Proving Temple's hypothesis for ¹A₁g, ³T₁u and ¹T₁u in LiH₆⁷⁺ (centred octahedron, R = 1 bohr)

Two electrons move in the continuum around fixed nuclei: H(1) and H(2) are the poles of a regular octahedron and H(3), H(4), H(5) and H(6) go round its equator, all at a distance R from Li at its centre, where R = 1. In atomic units Ĥ = h₁ + h₂ + 1/r₁₂, with h = −∇²/2 − 3/r_Li − 1/r_H(1) − 1/r_H(2) − 1/r_H(3) − 1/r_H(4) − 1/r_H(5) − 1/r_H(6). Energies omit the nuclear repulsion, 6·3/1 + 12·1/1.4142 + 3·1/2 ≈ 27.985. The point group is Oh, with Li at (0, 0, 0) and H(1) at (0, 1.00, 0) and the others placed by symmetry. In each of the sectors ¹A₁g (totally symmetric), ³T₁u (transforming like z) and ¹T₁u, the levels are E₀ ≤ E₁ ≤ …, with each multiplet counted once. How much repulsion must a bound on E₁ keep for Temple's inequality to bound E₀?

Bounds are rounded outwards (lower ones and ρ down, upper ones up). Gaps and widths come from the printed numbers, and the gaps are rounded up.

For a normalized ψ of K symmetrized correlated Gaussians, λ = ⟨Ĥ⟩ is an upper bound and r = (Ĥ − λ)ψ is the residual. If λ < ρ ≤ E₁, then (Ĥ − E₀)(Ĥ − ρ) ≥ 0, which gives Temple's E₀ ≥ λ − ‖r‖²/(ρ − λ). Even with half its kinetic energy, h is certified to stay above −16.2. So with T the electrons' kinetic energy and any s > 0, Ĥ + c ≥ (T + s)/2 for c = 32.4 + s/2. Dividing the product by Ĥ + c discounts the residual's short wavelengths, and gives the weighted bound E₀ ≥ λ − μ(ρ + c)/(ρ − λ) for a certified μ ≥ 2⟨r|(T + s)⁻¹|r⟩. Both norms are rounded up far enough to cover the rounding of λ.

The states of h below −2.82 are counted by the eigenvalues above 1 of its Birman–Schwinger kernel. Expanding that in 1428 Sturmians, with a bound on the rest, shows that eigenvalue number 15 is at most 0.96, so there are only 14: 3×a₁g + 2×t₁u + eg + t₂g. Gaussian orbitals |i⟩ approximate those, and eg + t₁u + t₂g + a₁g more, marked °, allow for correlation. Bounds on their residuals prove h ≥ Σ eᵢ|i⟩⟨i| − 2.82(1 − P), where P projects on all 23. These are the main ones used below, with their radius about the centre of charge, their mean inverse distance from each kind of centre (which shows where they sit) and their e:

orbital | √⟨r²⟩ | ⟨1/r_Li⟩ | ⟨1/r_H(1)⟩ | e
1a₁g | 0.550 | 3.06 | 1.00 | −10.465
1t₁u | 1.07 | 1.17 | 0.93 | −6.151
2a₁g | 1.30 | 1.43 | 0.82 | −5.416
2t₁u | 2.1 | 0.69 | 0.57 | −3.234
3a₁g | 2.4 | 0.71 | 0.51 | −2.944
4a₁g° | 1.6 | 2.87 | 0.81 | −0.838

Without repulsion a configuration has its bare energy, the sum of its e. A state with an electron outside P is only known to lie above −10.465 − 2.82 = −13.285, a ceiling on every bound from these orbitals. Bazley's projection restores part of the repulsion: by Cauchy–Schwarz, 1/r₁₂ is at least the operator that is (Q r₁₂ Q)⁻¹ on a set Q of configurations and 0 elsewhere, so that replacement lowers every level. A bound is set either by an eigenvalue of the matrix inside Q or by something left outside. Q starts from the lowest two configurations. Each later step adds the lowest one outside if that holds the bound down, and otherwise the one that gains most at that step. The first few give a certificate: with their bare energies D on a diagonal and a rounded matrix M ≥ Q r₁₂ Q, completing squares in D + M⁻¹ − x leaves as many negative ones as there are eigenvalues below x. That is done with the exact M⁻¹ and shown rounded, without terms under 0.0005, and rounding M and x can leave it a little below the table's row for the same configurations. The conclusions use each table's last row, and not these short certificates. Each table also shows how far below λ the two bounds on E₀ fall with that ρ, rounded up.

¹A₁g has 4·5/2 (a₁g⊗a₁g) + 3·4/2 (t₁u⊗t₁u) + 2·3/2 (eg⊗eg) + 2·3/2 (t₂g⊗t₂g) = 22 configurations. With K = 32 (57 s), λ = −19.13311, ‖r‖² = 2.44, s = 5, c = 34.9 and μ = 0.000259.

added to Q | its bare energy | ρ set by | ρ | ρ − λ | Temple gap | weighted gap
nothing |  | 1a₁g 2a₁g | −15.881 | 3.25211 | 0.751 | 0.00152
(1a₁g)² | −10.465 − 10.465 = −20.930 | 1a₁g 2a₁g | −15.881 | 3.25211 | 0.751 | 0.00152
1a₁g 2a₁g | −10.465 − 5.416 = −15.881 | Q's matrix | −15.014 | 4.11911 | 0.593 | 0.00126
1a₁g 3a₁g | −10.465 − 2.944 = −13.409 | Q's matrix | −14.973 | 4.16011 | 0.587 | 0.00125
1a₁g 4a₁g° | −10.465 − 0.838 = −11.303 | Q's matrix | −14.904 | 4.22911 | 0.577 | 0.00123
(1t₁u)² | −6.151 − 6.151 = −12.302 | Q's matrix | −14.881 | 4.25211 | 0.574 | 0.00122
(2a₁g)² | −5.416 − 5.416 = −10.832 | Q's matrix | −14.870 | 4.26311 | 0.573 | 0.00122
all 22 |  | Q's matrix | −14.834 | 4.29911 | 0.568 | 0.00121

Dropping the repulsion already gives ρ > λ. For the first three, with x = −14.975:

rows of M | rows of M⁻¹, to four decimals | diagonal of D + M⁻¹ − x
0.701  −0.250  −0.072 | 1.5560  0.3343  0.1002 | −4.3990
−0.250  1.272  −0.361 | 0.3343  0.8942  0.1493 | −0.0118
−0.072  −0.361  2.323 | 0.1002  0.1493  0.4568 | 2.0228

The quadratic form is about −4.399(v₁ − 0.076v₂ − 0.023v₃)² + 2.025(v₃ + 0.077v₂)² + 0.0015v₂². Outside Q nothing is below the ceiling at −13.285, so E₁ ≥ −14.975, against the table's −14.973.

³T₁u has 4·3 (a₁g⊗t₁u) + 3·2 (t₁u⊗eg) + 3·2 (t₁u⊗t₂g) = 24 configurations. With K = 64 (84 s), λ = −15.674328, ‖r‖² = 0.795, s = 10, c = 37.4 and μ = 7.97×10⁻⁵.

added to Q | its bare energy | ρ set by | ρ | ρ − λ | Temple gap | weighted gap
nothing |  | 1a₁g 2t₁u | −13.699 | 1.975328 | 0.403 | 0.000957
1a₁g 1t₁u | −10.465 − 6.151 = −16.616 | 1a₁g 2t₁u | −13.699 | 1.975328 | 0.403 | 0.000957
1a₁g 2t₁u | −10.465 − 3.234 = −13.699 | ceiling | −13.285 | 2.389328 | 0.333 | 0.000805

Dropping the repulsion already gives ρ > λ. For the first two, with x = −13.187:

rows of M | rows of M⁻¹, to four decimals | diagonal of D + M⁻¹ − x
1.198  −0.260 | 0.8587  0.1104 | −2.5703
−0.260  2.023 | 0.1104  0.5085 | −0.0035

The quadratic form is about −2.570(v₁ − 0.043v₂)² + 0.0012v₂². Outside Q nothing is below the ceiling at −13.285, so E₁ ≥ −13.285.

¹T₁u has 4·3 (a₁g⊗t₁u) + 3·2 (t₁u⊗eg) + 3·2 (t₁u⊗t₂g) = 24 configurations. With K = 64 (87 s), λ = −15.46040, ‖r‖² = 0.982, s = 10, c = 37.4 and μ = 0.000118.

added to Q | its bare energy | ρ set by | ρ | ρ − λ | Temple gap | weighted gap
nothing |  | 1a₁g 2t₁u | −13.699 | 1.76140 | 0.558 | 0.00159
1a₁g 1t₁u | −10.465 − 6.151 = −16.616 | 1a₁g 2t₁u | −13.699 | 1.76140 | 0.558 | 0.00159
1a₁g 2t₁u | −10.465 − 3.234 = −13.699 | ceiling | −13.285 | 2.17540 | 0.452 | 0.00131

Dropping the repulsion already gives ρ > λ. For the first two, with x = −13.164:

rows of M | rows of M⁻¹, to four decimals | diagonal of D + M⁻¹ − x
1.033  −0.318 | 1.0179  0.1618 | −2.4341
−0.318  2.000 | 0.1618  0.5257 | −0.0093

The quadratic form is about −2.434(v₁ − 0.066v₂)² + 0.0015v₂². Outside Q nothing is below the ceiling at −13.285, so E₁ ≥ −13.285.

Below, E₀ is enclosed by λ and the smallest gap. Separate Ritz calculations bound E₁ from above. The width of E₀'s enclosure is given relative to the ionization energy (the ion's ground energy, from a separate trial function, less this level's upper bound: −10.465 + 19.133 = 8.668 for ¹A₁g, −10.465 + 15.674 = 5.209 for ³T₁u, −10.465 + 15.460 = 4.995 for ¹T₁u).

sector | leading configurations of E₀ → E₁ (uncertified) | E₀ | width | E₁ | E₁ − E₀
¹A₁g | (1a₁g)² (98%) → 1a₁g 2a₁g (94%) | [−19.13432, −19.13311] | 0.014% | [−14.834, −14.737] | [4.299, 4.398]
³T₁u | 1a₁g 1t₁u (99%) → not identified | [−15.675133, −15.674328] | 0.015% | [−13.285, −13.092] | [2.389, 2.584]
¹T₁u | 1a₁g 1t₁u (98%) → not identified | [−15.46171, −15.46040] | 0.026% | [−13.285, −13.009] | [2.175, 2.453]

The second Ritz value of ψ's Gaussians, −14.544 in ¹A₁g, −13.033 in ³T₁u and −12.965 in ¹T₁u, is above E₁ and would be a false ρ. The lowest triplet is ³T₁u, as the same methods give ³A₁g ≥ −15.060, ³Eg ≥ −14.041, ³T₂g ≥ −13.563 and at least −13.285 in every other sector.